Sums of squares for a spin-½ chain with XZ and X terms

Each site n ∈ ℤ has a spin ½, with Pauli matrices Xₙ, Yₙ, Zₙ, and

H = Σₙ [−XₙZₙ₊₁ + 1.5 Xₙ].

Bound the ground-state energy per site, e, by writing H as a constant plus squares.

Bounds are rounded outwards (lower ones down, upper ones up), but values after ≈ are rounded to the nearest. Gaps come from the printed numbers.

Term by term, e ≥ −2.5. Anticommuting terms do better: (−X₁Z₂ + 1.5X₂)² = 3.25, so e ≥ −√3.25 ≥ −1.803.

A square A†A has a nonnegative mean, and a Pauli string's lies in [−1, 1]. Write ≃ for equality once summed over translates.
A = 6 + 2X₁ + 7X₂ − 7iY₂ − 6Z₂ − 2X₁Z₂ has A†A = 178 + 48X₁ + 168X₂ + 18Z₂ + 56X₁X₂ − 48X₁Z₂ ≃ 178 + 216X₁ + 18Z₁ + 56X₁X₂ − 48X₁Z₂.
B = 11 + 8X₂ + 2Z₂ + 2iY₃ − 3X₁Z₂ − 3X₂Z₃ has B†B = 211 − 12X₁ + 176X₂ + 44Z₂ − 48Z₃ − 66X₁Z₂ − 12X₂X₃ − 66X₂Z₃ ≃ 211 + 164X₁ − 4Z₁ − 12X₁X₂ − 132X₁Z₂.
The summand of H is then ≃ (1/642) A†A + (3/428) B†B − 2255/1284 + (3/214) X₁ − (1/321) X₁X₂, so e ≥ −2255/1284 − 3/214 − 1/321 = −759/428 ≈ −1.7734.

Matrix-product states of bond dimension χ give e ≤ −1.765113 (χ = 2) and −1.765119 (χ = 4 to 32). From its unrounded means, the best has ⟨A†A⟩ = 1.136 and ⟨B†B⟩ = 0.583. With their weights these contribute 0.00177 + 0.00409 = 0.00586 to its excess of about 0.00825 over −759/428, and the leftover strings the rest. The best product state found has −1.742497, which puts the correlation energy at about 0.022622. Gaps to −1.765119 below are fractions of that.

A semidefinite program finds the best squares built from all strings, of limited length, in a window of sites, with leftover terms of H bounded by their size:

most factors | most sites spanned | window | strings | e ≥ | gap | time
1 | 1 | 4 | 13 | −1.7735 | 37% | 0.01 s
1 | 1 | 12 | 37 | −1.7726 | 33% | 0.02 s
2 | 2 | 4 | 40 | −1.76530 | 0.80% | 0.02 s
2 | 2 | 10 | 112 | −1.765124 | 0.022% | 0.3 s
2 | 3 | 6 | 100 | −1.765123 | 0.018% | 0.2 s

So −1.765123 ≤ e ≤ −1.765119. The lower bound comes from the row (2, 3, 6), by a separate certificate that is not printed.

uncertified mean | best row's optimum | trial state
XₙZₙ₊₁ | 0.442 | 0.442
Xₙ | −0.882 | −0.882
Zₙ | −0.440 | −0.440
XₙXₙ₊₁ | 0.765 | 0.765